Choosing moments to bound the energy of a seven-site cluster with nine bonds in the Hubbard model

The seven sites have one orbital each, and the nine bonds are 1–2–3–4–5–6, 2–5, 2–6, 4–6 and 4–7. The Hamiltonian is H = −t Σ hᵢⱼ + U Σ nᵢ↑nᵢ↓, where hᵢⱼ = Σσ (c†ᵢσ cⱼσ + h.c.) hops along a bond. Here t = −1 and U = 4, so energies are in units of |t|.

E₀ is the lowest energy of this finite lattice model with five electrons. Which of nine families of constraints raise a lower bound on it most?

Bounds are rounded outwards (lower ones down, upper ones up), and in the table of candidates, shares between 1.5% and 2% are rounded down. Unless stated otherwise, gaps and percentages come from the printed numbers.

The one-electron levels are −2.414, −1 (twice), 0, 0.414, 1 and 3, so five free electrons leave an open shell, with three in the two orbitals at −1, at a total of −7.83. With the interaction, the best determinant found gives E₀ ≤ −5.1810, and a Lanczos vector of spin 1/2 over 735 determinants gives E₀ ≤ −5.7781. Their difference, 0.5971, serves as the correlation energy.

A ground state chosen with total Sᶻ = ½ makes the matrix ⟨A†B⟩ positive semidefinite for A, B in any list of operators, and has ⟨A†(Σnᵢ − 5)⟩ = ⟨A†(Sᶻ − ½)⟩ = 0, so the least ⟨H⟩ under these conditions is a lower bound. The first list has 1, cᵢσ, nᵢ, nᵢ↑nᵢ↓, cᵢ↑cᵢ↓, the spins Sᵢ and their adjoints. Operators that lead to an impossible sector are set to annihilate the state. Averaging over the four permutations of the sites that preserve H leaves 133 unknown moments, and the bound is −7.8285, which up to rounding is no better than dropping the interaction. No state has the optimal moments found. They make site 2 empty, single and double with probabilities p₀ = 0.068, p₁ = 0.932 and p₂ = 0.000, for which Cauchy–Schwarz limits √(⟨h₁₂⟩² + ⟨h₂₃⟩² + ⟨h₂₅⟩² + ⟨h₂₆⟩²) to √(8p₁)(√p₀ + √p₂) = 0.71, yet they have √(1.233² + 0.892² + 0.631² + 0.631²) = 1.76.

At site 5 the equations of motion are
  [c₅↑, H] = c₂↑ + c₄↑ + c₆↑ + 4n₅↓c₅↑,
  [n₅↓c₅↑, H] = 4n₅↓c₅↑ + (n₅↓c₂↑ − S⁻₅c₂↓ + c†₂↓c₅↑c₅↓) + (n₅↓c₄↑ − S⁻₅c₄↓ + c†₄↓c₅↑c₅↓) + (n₅↓c₆↑ − S⁻₅c₆↓ + c†₆↓c₅↑c₅↓).
They suggest some of these nine candidates, each taken together with adjoints, spin-rotated images and i ↔ j:
- Hubbard operators: nᵢ↓cᵢ↑ on the 7 sites
- bond hops: c†ᵢσ cⱼσ′ on the 9 bonds
- spin-dressed electrons: Sᶻᵢcⱼ↑ + S⁻ᵢcⱼ↓ on the 9 bonds
- pair-dressed holes: c†ⱼ↓cᵢ↑cᵢ↓ on the 9 bonds
- exchange operators: Sᵢ·Sⱼ on the 9 bonds
- spin twists: Sᵢ×Sⱼ on the 9 bonds
- distant charge dressings: nᵢcₖ↑ on the 9 pairs i, k two bonds apart
- two-site density matrices: ρ ⪰ 0 on the 9 bonds
- three-site density matrices: ρ ⪰ 0 on the 15 connected triples

Each round tries every candidate left. The table gives the share of the remaining gap that it closes, and the best is kept. A row ends when its family is kept. We stop after six rounds. Figures for sets whose bounds aren't printed use unrounded values.

candidate | round 1 | round 2 | round 3 | round 4 | round 5 | round 6
Hubbard operators | 72%
bond hops | 58% | 27% | 6% | 4% | 1.9% | 3%
spin-dressed electrons | 0% | 69%
pair-dressed holes | 35% | 18% | 19% | 27%
exchange operators | 0% | 0% | <0.1% | 0% | 0% | 0%
spin twists | 0% | 0% | <0.1% | 0.1% | 0.3% | 0.1%
distant charge dressings | 0% | 5% | 5% | 6% | 5%
two-site density matrices | 37% | 43% | 20% | 0% | 0% | 0%
three-site density matrices | 61% | 54% | 36%

round | added | moments | largest block | seconds for the kept set | E₀ ≥ | gap/correlation energy
1 | Hubbard operators | 187 | 11 | 0.05 | −6.3545 | 97%
2 | spin-dressed electrons | 398 | 15 | 0.3 | −5.9571 | 30%
3 | three-site density matrices | 1054 | 15 | 1.8 | −5.8934 | 19%
4 | pair-dressed holes | 1213 | 22 | 2.0 | −5.8617 | 14%
5 | distant charge dressings | 1561 | 29 | 5.2 | −5.8573 | 13%
6 | bond hops | 1652 | 29 | 4.3 | −5.8548 | 13%

The spin-dressed electrons work together with the Hubbard operators: they raise the bound by under 0.001 in round 1, but by 0.3974 in round 2. Once the Hubbard operators are in, the gain from three-site density matrices falls from 1.254 to 0.313. Leaving one family out of the final set multiplies its gap by 2.6 (Hubbard operators), 2.1 (spin-dressed electrons), 1.43 (three-site density matrices), 1.34 (pair-dressed holes), 1.07 (distant charge dressings) and 1.03 (bond hops).

Here are some uncertified moments of the optima found, beside the symmetry-averaged trial state's. Spin correlations are left out where the energy needn't fix them yet.

moment | round 1 | round 2 | round 6 | trial state
⟨n₁⟩ | 0.743 | 0.755 | 0.764 | 0.768
⟨n₂⟩ | 0.704 | 0.751 | 0.760 | 0.772
⟨n₃⟩ | 0.595 | 0.549 | 0.543 | 0.528
⟨n₅⟩ | 0.756 | 0.719 | 0.704 | 0.696
⟨n₁↑n₁↓⟩ | 0.010 | 0.019 | 0.020 | 0.023
⟨n₂↑n₂↓⟩ | 0.033 | 0.068 | 0.074 | 0.082
⟨n₃↑n₃↓⟩ | 0.019 | 0.019 | 0.020 | 0.022
⟨n₅↑n₅↓⟩ | 0.010 | 0.016 | 0.015 | 0.016
⟨h₁₂⟩ | −1.036 | −1.062 | −1.059 | −1.087
⟨h₂₃⟩ | −0.893 | −0.908 | −0.897 | −0.905
⟨h₂₅⟩ | −0.535 | −0.567 | −0.572 | −0.561
⟨h₅₆⟩ | −0.853 | −0.648 | −0.601 | −0.608
⟨S₁·S₂⟩ | – | −0.213 | −0.218 | −0.238
⟨S₂·S₃⟩ | – | −0.118 | −0.116 | −0.118
⟨S₂·S₅⟩ | – | −0.040 | −0.034 | −0.035
⟨S₅·S₆⟩ | – | 0.066 | 0.082 | 0.086

The mean occupations per one-electron orbital, each rounded on its own, are:

level | round 1 | round 2 | round 6 | trial state
−2.414 | 1.860 | 1.869 | 1.859 | 1.856
−1.000 | 1.220 | 1.293 | 1.286 | 1.314
0.000 | 0.598 | 0.268 | 0.281 | 0.241
0.414 | 0.054 | 0.126 | 0.140 | 0.119
1.000 | 0.046 | 0.130 | 0.122 | 0.119
3.000 | 0.003 | 0.021 | 0.025 | 0.036

With the multipliers checked in interval arithmetic, the families kept give −5.8548 ≤ E₀ ≤ −5.7781. For other values of U, here is the bracket with the first list and Hubbard operators, and the share of it that one more family closes.

U | −8 | −2 | 1 | 2 | 8 | 16
E₀ ≤ | −20.047 | −10.224 | −7.073 | −6.505 | −5.136 | −4.739
E₀ ≥ | −21.194 | −10.572 | −7.169 | −6.771 | −6.079 | −5.896
bond hops | 10% | 34% | 30% | 27% | 26% | 24%
spin-dressed electrons | 16% | 35% | 72% | 70% | 71% | 72%
pair-dressed holes | 26% | 39% | 29% | 26% | 13% | 7%
exchange operators | 0% | 0% | 0% | 0% | 0% | 0%
spin twists | 0% | 0% | 0% | 0% | 0% | 0%
distant charge dressings | 12% | 8% | 8% | 6% | 4% | 3%
two-site density matrices | 29% | 47% | 33% | 41% | 48% | 53%
three-site density matrices | 52% | 60% | 49% | 52% | 58% | 62%